# A lower bound from separate bonds, with squares for the couplings between them: 6 electrons in 5 orbitals of acrylic acid with its C2–C3 bond stretched to 2.10 Å

Acrylic acid (C₃H₄O₂, SMILES C=CC(=O)O, with its heavy atoms numbered from the left), with its C2–C3 bond stretched from 1.48 to 2.10 Å. It lies in the xy plane. Bond lengths in Å: C1–C2 1.32. We keep 6 electrons in 5 atom-centred combinations of RHF/6-31G* orbitals, and freeze the other 32. They are 1 = sp(C2→C3), 2 = sp(C3→C2), 3 = p(O4), 4 = pz(C1), 5 = pz(C2). Only the Coulomb integrals (pp|qq) and the larger exchange integrals (pq|pq) are kept, and the mean field of the others is included in h.

H = Σ h_pq E_pq + ½ Σ (pq|rs) (E_pq E_rs − δ_qr E_ps), where E_pq = a†_p↑ a_q↑ + a†_p↓ a_q↓. It is defined by these rounded integrals, in millihartree, with h_pq = h_qp and (pq|rs) = (qp|rs) = (rs|pq). Any others are zero.
h11 = −2099, h22 = −2165, h33 = −2123, h44 = −1522, h55 = −1904, h12 = −207, h13 = −35, h23 = 111, h45 = −150
(11|11) = 669, (11|22) = 375, (11|33) = 208, (11|44) = 310, (11|55) = 554, (22|22) = 731, (22|33) = 342, (22|44) = 200, (22|55) = 294, (33|33) = 751, (33|44) = 152, (33|55) = 178, (44|44) = 608, (44|55) = 336, (55|55) = 611
(15|15) = 46

Proved bounds are rounded outwards, the gaps between them come from the printed numbers, and a number after “at most” is rounded up. Means, estimates and other approximate numbers below are rounded one at a time, so a list of them can miss its exact total in the last digit, and one that shows as zero may just be small. The bounds and gains that are used to compare choices come from unrounded coefficients, so a proof with rounded ones can differ from them. Choices that are combined are tuned again together, so their gains do not simply add.

The aim is to bound the lowest energy E of 6 electrons from below, while solving nothing larger than two orbitals. Write E12 for E_pq with p = 1 and q = 2, n1 = E11, T12 = E12 + E21, d1 = n1 (n1 − 1)/2 for double occupation, and |X|² = X†X.

An exchange integral K = (pq|pq) contributes −½ K n_p n_q − 2K S_p·S_q + K P_pq to H, where S_p is the spin in orbital p and P_pq = (E_pq² + E_qp²)/2 moves a pair. Between fragments, count its first term as part of the Coulomb repulsion.

## Choosing the fragments

Keep together pairs of orbitals that form bonds in the Hartree–Fock state, and give each fragment the number of electrons that it has there, rounded:
A: orbitals 1 and 2, joined by h12 = −207, with two electrons
B: orbital 3, with two electrons
C: orbitals 4 and 5, joined by h45 = −150, with two electrons
Solving each bond in the mean field of the rest gives occupations near m = (0.9, 1.1, 2, 1, 1). The potential that these put on each orbital from the other fragments is (1257, 1178, 893.4, 803, 1157.3). Measure each fragment's excess of electrons Q, and each bond's dipole D, from them:
QA = n1 + n2 − 2, QB = n3 − 2, QC = n4 + n5 − 2
DA = (n1 − n2)/2 + 0.1, DC = (n4 − n5)/2

Then, with the mean field's double counting as the constant,
H = −3087.1 + HA + HB + HC + W − 35 T13 + 111 T23 − 92 S1·S5 + 46 P15
HA = −842 n1 − 987 n2 + 669 d1 + 731 d2 + 375 n1 n2 − 207 T12
HB = −1229.6 n3 + 751 d3
HC = −719 n4 − 746.7 n5 + 608 d4 + 611 d5 + 336 n4 n5 − 150 T45
W = 275 QA QB + 333.75 QA QC − 157.5 QA DC + 165 QB QC − 134 QB DA − 26 QB DC + 173.5 QC DA − 127 DA DC

## A trial state

Each bond's lowest singlet comes from a 3 × 3 matrix. With the electrons created in the order of their orbitals, up before down, the fragments' states are close to
φA = 28|20⟩ + 50|↑↓⟩ − 50|↓↑⟩ + 42|02⟩, with ⟨HA⟩ ≈ −1743.0 and ⟨DA²⟩ ≈ 0.32
φB = |2⟩, with ⟨HB⟩ ≈ −1708.2
φC = 30|20⟩ + 50|↑↓⟩ − 50|↓↑⟩ + 34|02⟩, with ⟨HC⟩ ≈ −1323.1 and ⟨DC²⟩ ≈ 0.29
From the unrounded means, their product Φ has an energy of about −7861.5. Mixing in a little of what the couplings do to it, in amounts that are tuned numerically with the whole of H, gives
ψ = (1 + 0.09 DA DC + 0.07 E13 − 0.22 E23) Φ
and summing exactly over its determinants shows that E ≤ −7902.8.

## A first bound

Each T lies between −2 and 2, so the hops between fragments contribute at least −292. Each P_pq − 2 S_p·S_q is at least −1, as its two parts act on different occupations, so the exchange contributes at least −46. W has only cross terms, and since 2xy ≥ −x² − y², it becomes a sum of squares once enough of each Q² and D² is added. What is added is subtracted from that fragment's Hamiltonian. The amounts are tuned numerically. A Q² costs nothing so long as the fragment still prefers its own number of electrons, but a D² costs its mean value, so the tuning keeps those small.

Completing squares exactly, with the last Q eliminated, confirms that
W + 300 QA² + 377 QB² + 290 QC² + 131 DA² + 111 DC² ≥ 0.
Subtract from each fragment's Hamiltonian all the terms that were added for it to complete squares, and also μQ, with μ = −93, which changes nothing as the Q add up to zero. Its lowest levels with each number of electrons, rounded down, are then these.

| fragment | 0 | 1 | 2 | 3 | 4 |
| --- | --- | --- | --- | --- | --- |
| A | −1387.4 | −1557.0 | −1789.3 | −1743.5 | −1773.4 |
| B | −1694.0 | −1699.6 | −1708.2 | none | none |
| C | −1346.0 | −1294.3 | −1360.0 | −1292.4 | −1342.4 |

Adding the lowest of each gives E ≥ −3087.1 − 292 − 46 − 1789.3 − 1708.2 − 1360 = −8282.6.

The lower bound is at most 379.8 below the upper bound. Evaluating each nonnegative part in ψ shows where that slack lies.

| part | slack |
| --- | --- |
| the bound on the hops | 220.8 |
| the bound on the exchange | 46.0 |
| the quadratic form | 99.6 |
| fragment A, above its lowest level | 7.8 |
| fragment B, above its lowest level | 0.6 |
| fragment C, above its lowest level | 4.9 |
| rounding of the total and of the rows above | 0.1 |

## What to improve

The couplings lower the energy from Φ to ψ by only about 41.3, as they act at second order, while this bound pays for them at first order. The cure is to use squares whose large part gives zero on Φ.

For the hops, it may help to use each bond's bonding and antibonding orbitals, which are nearly full and nearly empty unless the bond is stretched. Name them after the bond, with a star for antibonding. Before normalizing, simple ones are
A = (1, 1) and A* = (1, −1) on orbitals 1 and 2, with ⟨nA*⟩ ≈ 0.07 in φA
C = (1, 1) and C* = (1, −1) on orbitals 4 and 5, with ⟨nC*⟩ ≈ 0.09 in φC
Between the normalized orbitals, the hops are
(76/√2) T(A, 3) − (146/√2) T(A*, 3)

With the best coefficients, better squares would gain this much (computed, not proved).

| better squares for | gain |
| --- | --- |
| the hops as they stand | 222.8 |
| the hops in terms of bonding and antibonding orbitals | 224.1 |
| the exchange | 28.8 |
| the dipoles | 76.0 |

Combined with the exchange and the dipoles, the two ways of treating the hops would gain about 349.8 and 336.3 in all, when tuned together. Treat the hops as they stand, the exchange and the dipoles.

Besides rounding, two things can make a proof fall short: its tuning leaves safety margins, and it doesn't split a coupling between two fragments if either unrounded part would be under a fifth of it.

## Squares for the charge transfer

Let [Q > 0] and [Q < 0] project on too many and too few electrons in the fragment of orbital p. Removing an electron from p either starts from Q > 0 or ends at Q < 0, so, summing over spin,
|α a_p [Q > 0] + τ a_q|²/α + |α′ a_p† [Q < 0] − τ a_q†|²/α′ = τ T_pq + α n_p [Q > 0] + (τ²/α) n_q + α′ (2 − n_p) [Q < 0] + (τ²/α′)(2 − n_q).
The terms with α and α′ act only on ionized fragments, whose levels have room to come down. A hop's coefficient can be split into a part τ for each of its ends, to use the room in both fragments. With tuned values, and rounding up,
−35 T13 + 86(2 − n3) [QB < 0] + 14.3(2 − n1) ≥ 0
111 T23 + 286(2 − n3) [QB < 0] + 43.1(2 − n2) ≥ 0

## Squares for the exchange

The spin S_p of one orbital in a bond turns the bond's singlet into its triplet. So does the anti-Hermitian spin current S_pq − S_qp, where S_pq = ½ a_p† σ a_q with σ the Pauli matrices. A combination Y of the two annihilates the singlet if, apart from its sign, the current's coefficient is the covalent amplitude divided by the sum of the ionic ones. Rounding that gives
Y1 = S1 − 0.71(S12 − S21)
Y5 = S5 + 0.78(S45 − S54)

For a spin S_r in another fragment, summing over components, |α Y_p + ½ τ S_r|²/α = τ S_p·S_r + α |Y_p|² + (τ²/4α) S_r², and α can grow until an excited level of p's fragment comes down to its ground state. With tuned values, and rounding up,
−38 S1·S5 + 72|Y1|² + 5.1 S5² ≥ 0
−54 S1·S5 + 110|Y5|² + 6.7 S1² ≥ 0

Removing a pair from orbital p, with b_p = a_p↓ a_p↑, either starts from Q > 0 in its fragment or ends at Q < −1. With brackets for the projectors on these, and e_p = 1 − n_p + d_p for an empty orbital, the squares |α b_p [Q > 0] + τ b_q|²/α + |α′ b_p† [Q < −1] + τ b_q†|²/α′ give, after rounding up,
46 P15 + 102 d5 [QC > 0] + 20.8 d1 + 590 e5 [QC < −1] + 3.6 e1 ≥ 0

## Squares for the dispersion

Give half of each product of two dipoles to each of its bonds. The terms of W with a dipole are then Σ D V, where the fields are
VA = −134 QB + 173.5 QC − 63.5 DC
VC = −157.5 QA − 26 QB − 63.5 DA
D doesn't vanish on a bond's state φ, but the anti-Hermitian current E_pq − E_qp excites φ in nearly the same way. So R = D + y (E_pq − E_qp) nearly annihilates it, when y minimizes the length of Rφ:
RA = DA − 0.34(E12 − E21), with ⟨|RA|²⟩ ≈ 0.003 in φA
RC = DC − 0.32(E45 − E54), with ⟨|RC|²⟩ ≈ 0.002 in φC
The current drops out of the cross term of the square w |R + V/2w|² = w |R|² + D V + V²/4w, because it commutes with V. That replaces D V by −V²/4w, a polarization energy, and subtracts w |R|² from the bond's Hamiltonian. So w can grow until that brings one of the bond's other levels down to φ. Tuning all the coefficients together gives w = 378 for A and w = 218 for C. What is left of W is its terms with two Q, which we call W′.

## The improved bound

Completing squares exactly, with the last Q eliminated, confirms that
W′ − VA²/1512 − VC²/872 + 245 QA² + 87 QB² + 174 QC² + 10 DA² + 9 DC² ≥ 0.
Subtract from each fragment's Hamiltonian all the terms that were added for it to complete squares, and also μQ, with μ = −16, which changes nothing as the Q add up to zero. Its lowest levels with each number of electrons, rounded down, are then these.

| fragment | 0 | 1 | 2 | 3 | 4 |
| --- | --- | --- | --- | --- | --- |
| A | −1134.3 | −1505.8 | −1808.3 | −1803.8 | −1730.7 |
| B | −1124.0 | −1704.6 | −1708.2 | none | none |
| C | −1318.0 | −1154.5 | −1329.8 | −1324.2 | −1134.4 |

Adding the lowest of each gives E ≥ −3087.1 − 1808.3 − 1708.2 − 1329.8 = −7933.4.

The lower bound is at most 30.6 below the upper bound. Evaluating each nonnegative part in ψ shows where that slack lies.

| part | slack |
| --- | --- |
| the squares for T13 | 3.4 |
| the squares for T23 | 3.2 |
| the squares for S1·S5 | 8.0 |
| the squares for P15 | 3.3 |
| the square with RA | 2.1 |
| the square with RC | 2.6 |
| the quadratic form | 5.4 |
| fragment A, above its lowest level | 1.2 |
| fragment B, above its lowest level | 0.3 |
| fragment C, above its lowest level | 1.1 |

## Result

So −7933.4 ≤ E ≤ −7902.8 is proved for this Hamiltonian. The window is 30.6 millihartree wide. Diagonalizing in floating point gives E ≈ −7906.5, which isn't part of the proof.

# The same method for 4 electrons in 4 orbitals of the molecule [NH2][MgH] with its H3–N–Mg–H5 dihedral at 30°

The molecule H₃MgN (SMILES [NH2][MgH]), turned about its N–Mg bond so that the dihedral H3–N–Mg–H5 is 30° (from 180°). Bond lengths in Å: Mg–H5 1.60. We keep 4 electrons in 4 atom-centred combinations of RHF/6-31G* orbitals, and freeze the other 18. They are 1 = sp(Mg→H5), 2 = s(H5), 3 = p(N), 4 = p(Mg). Only the Coulomb integrals (pp|qq) and the larger exchange integrals (pq|pq) are kept, and the mean field of the others is included in h.

H = Σ h_pq E_pq + ½ Σ (pq|rs) (E_pq E_rs − δ_qr E_ps), where E_pq = a†_p↑ a_q↑ + a†_p↓ a_q↓. It is defined by these rounded integrals, in millihartree, with h_pq = h_qp and (pq|rs) = (qp|rs) = (rs|pq). Any others are zero.
h11 = −826, h22 = −1170, h33 = −1270, h44 = −783, h12 = −223, h13 = 24, h14 = −12, h23 = −14, h24 = 10, h34 = −71
(11|11) = 308, (11|22) = 334, (11|33) = 183, (11|44) = 248, (22|22) = 795, (22|33) = 161, (22|44) = 228, (33|33) = 643, (33|44) = 218, (44|44) = 256
(14|14) = 42

The aim is to bound the lowest energy E of 4 electrons from below, while solving nothing larger than two orbitals.

## Choosing the fragments

Keep together pairs of orbitals that form bonds in the Hartree–Fock state, and give each fragment the number of electrons that it has there, rounded:
A: orbitals 1 and 2, joined by h12 = −223, with two electrons
B: orbitals 3 and 4, joined by h34 = −71, with two electrons
Solving each bond in the mean field of the rest gives occupations near m = (0.8, 1.2, 1.8, 0.2). The potential that these put on each orbital from the other fragments is (374.8, 335.4, 339.6, 455.2). Measure each fragment's excess of electrons Q, and each bond's dipole D, from them:
QA = n1 + n2 − 2, QB = n3 + n4 − 2
DA = (n1 − n2)/2 + 0.2, DB = (n3 − n4)/2 − 0.8

Then, with the mean field's double counting as the constant,
H = −702.32 + HA + HB + W + 24 T13 − 12 T14 − 14 T23 + 10 T24 − 84 S1·S4 + 42 P14
HA = −451.2 n1 − 834.6 n2 + 308 d1 + 795 d2 + 334 n1 n2 − 223 T12
HB = −930.4 n3 − 327.8 n4 + 643 d3 + 256 d4 + 218 n3 n4 − 71 T34
W = 199.75 QA QB − 55.5 QA DB + 10.5 QB DA + 23 DA DB

## A trial state

Each bond's lowest singlet comes from a 3 × 3 matrix. With the electrons created in the order of their orbitals, up before down, the fragments' states are close to
φA = 31|20⟩ + 49|↑↓⟩ − 49|↓↑⟩ + 50|02⟩, with ⟨HA⟩ ≈ −1315.2 and ⟨DA²⟩ ≈ 0.38
φB = 50|20⟩ + 17|↑↓⟩ − 17|↓↑⟩ + 3|02⟩, with ⟨HB⟩ ≈ −1265.1 and ⟨DB²⟩ ≈ 0.16
From the unrounded means, their product Φ has an energy of about −3282.6. Mixing in a little of what the couplings do to it, in amounts that are tuned numerically with the whole of H, gives
ψ = (1 − 0.04 E13) Φ
and summing exactly over its determinants shows that E ≤ −3284.0.

## A first bound

Each T lies between −2 and 2, so the hops between fragments contribute at least −120. Each P_pq − 2 S_p·S_q is at least −1, as its two parts act on different occupations, so the exchange contributes at least −42.

Completing squares exactly, with the last Q eliminated, confirms that
W + 290 QA² + 160 QB² + 8 DA² + 20 DB² ≥ 0.
Subtract from each fragment's Hamiltonian all the terms that were added for it to complete squares, and also μQ, with μ = −72, which changes nothing as the Q add up to zero. Its lowest levels with each number of electrons, rounded down, are then these.

| fragment | 0 | 1 | 2 | 3 | 4 |
| --- | --- | --- | --- | --- | --- |
| A | −1304.4 | −1300.3 | −1318.3 | −1158.9 | −1149.0 |
| B | −796.8 | −1173.0 | −1268.4 | −1223.7 | −1254.2 |

Adding the lowest of each gives E ≥ −702.32 − 120 − 42 − 1318.3 − 1268.4 = −3451.02.

The lower bound is at most 167.1 below the upper bound.

| part | slack |
| --- | --- |
| the bound on the hops | 117.5 |
| the bound on the exchange | 42.0 |
| the quadratic form | 6.8 |
| fragment A, above its lowest level | 0.3 |
| fragment B, above its lowest level | 0.3 |
| rounding of the total and of the rows above | 0.2 |

## What to improve

The couplings lower the energy from Φ to ψ by only about 1.4, as they act at second order, while this bound pays for them at first order.

For the hops, it may help to use each bond's bonding and antibonding orbitals, which are nearly full and nearly empty unless the bond is stretched. Before normalizing, simple ones are
A = (3, 4) and A* = (4, −3) on orbitals 1 and 2, with ⟨nA*⟩ ≈ 0.03 in φA
B = (3, 1) and B* = (1, −3) on orbitals 3 and 4, with ⟨nB*⟩ ≈ 0.00 in φB
Between the normalized orbitals, the hops are
(52/√250) T(A, B) + (4/√250) T(A, B*) + (336/√250) T(A*, B) + (372/√250) T(A*, B*)

With the best coefficients, better squares would gain this much (computed, not proved).

| better squares for | gain |
| --- | --- |
| the hops as they stand | 93.6 |
| the hops in terms of bonding and antibonding orbitals | 116.2 |
| the exchange | 39.8 |
| the dipoles | 5.1 |

Combined with the exchange and the dipoles, the two ways of treating the hops would gain about 136.0 and 160.7 in all, when tuned together. Treat the hops in terms of bonding and antibonding orbitals, the exchange and the dipoles.

## Squares for the hops that Pauli's principle blocks

A hop τ T between two nearly full orbitals p and q can hardly act. Summing over spin, |α a_p† − τ a_q†|²/α = τ T_pq + α (2 − n_p) + (τ²/α)(2 − n_q), in which both new terms nearly vanish on Φ. Between two nearly empty orbitals, use |α a_p + τ a_q|²/α in the same way. With α tuned, and rounding up,
(52/√250) T(A, B) + 2.2(2 − nA) + 5.1(2 − nB) ≥ 0
(372/√250) T(A*, B*) + 14.2 nA* + 39 nB* ≥ 0

## Squares for the charge transfer

With tuned values, and rounding up,
(4/√250) T(A, B*) + 0.2 nA [QA > 0] + 0.4 nB* + 4.6(2 − nA) [QA < 0] + 0.1(2 − nB*) ≥ 0
(174/√250) T(A*, B) + 178 nA* [QA > 0] + 0.7 nB + 14(2 − nA*) [QA < 0] + 8.7(2 − nB) ≥ 0
(162/√250) T(A*, B) + 28 nB [QB > 0] + 3.8 nA* + 178(2 − nB) [QB < 0] + 0.6(2 − nA*) ≥ 0

## Squares for the exchange

The spin S_p of one orbital in a bond turns the bond's singlet into its triplet. So does the anti-Hermitian spin current S_pq − S_qp, where S_pq = ½ a_p† σ a_q with σ the Pauli matrices. A combination Y of the two annihilates the singlet if, apart from its sign, the current's coefficient is the covalent amplitude divided by the sum of the ionic ones. Rounding that gives
Y1 = S1 − 0.6(S12 − S21)

With tuned values, and rounding up,
−84 S1·S4 + 246|Y1|² + 7.2 S4² ≥ 0

Removing a pair from orbital p, with b_p = a_p↓ a_p↑, either starts from Q > 0 in its fragment or ends at Q < −1. With brackets for the projectors on these, and e_p = 1 − n_p + d_p for an empty orbital, the squares |α b_p [Q > 0] + τ b_q|²/α + |α′ b_p† [Q < −1] + τ b_q†|²/α′ give
42 P14 + 230 d4 [QB > 0] + 7.7 d1 + 593 e4 [QB < −1] + 3 e1 ≥ 0

## Squares for the dispersion

The terms of W with a dipole are then Σ D V, where the fields are
VA = 10.5 QB + 11.5 DB
VB = −55.5 QA + 11.5 DA
D doesn't vanish on a bond's state φ, but the anti-Hermitian current E_pq − E_qp excites φ in nearly the same way. So R = D + y (E_pq − E_qp) nearly annihilates it, when y minimizes the length of Rφ:
RA = DA − 0.4(E12 − E21), with ⟨|RA|²⟩ ≈ 0.002 in φA
RB = DB − 0.27(E34 − E43), with ⟨|RB|²⟩ ≈ 0.005 in φB
Tuning all the coefficients together gives w = 44 for A and w = 47 for B.

## The improved bound

Completing squares exactly, with the last Q eliminated, confirms that
W′ − VA²/176 − VB²/188 + 226 QA² + 12 QB² + 2 DA² + DB² ≥ 0.
Subtract from each fragment's Hamiltonian all the terms that were added for it to complete squares, and also μQ, with μ = −98, which changes nothing as the Q add up to zero. Its lowest levels with each number of electrons, rounded down, are then these.

| fragment | 0 | 1 | 2 | 3 | 4 |
| --- | --- | --- | --- | --- | --- |
| A | −1147.7 | −1316.0 | −1319.9 | −1316.1 | −1242.6 |
| B | −1251.6 | −1264.3 | −1268.7 | −1262.1 | −994.4 |

Adding the lowest of each gives E ≥ −702.32 − 1319.9 − 1268.7 = −3290.92.

The lower bound is at most 7.0 below the upper bound.

| part | slack |
| --- | --- |
| the squares for T(A, B) | 0.1 |
| the squares for T(A, B*) | 0.2 |
| the squares for T(A*, B) | 0.9 |
| the squares for T(A*, B*) | 0.5 |
| the squares for S1·S4 | 1.1 |
| the squares for P14 | 1.8 |
| the square with RA | 0.2 |
| the square with RB | 0.6 |
| the quadratic form | 0.6 |
| fragment A, above its lowest level | 0.3 |
| fragment B, above its lowest level | 0.5 |
| rounding of the total and of the rows above | 0.2 |

## Result

So, rounding outwards, −3291.0 ≤ E ≤ −3284.0 is proved for this Hamiltonian. The window is 7.0 millihartree wide. Diagonalizing in floating point gives E ≈ −3284.8, which isn't part of the proof.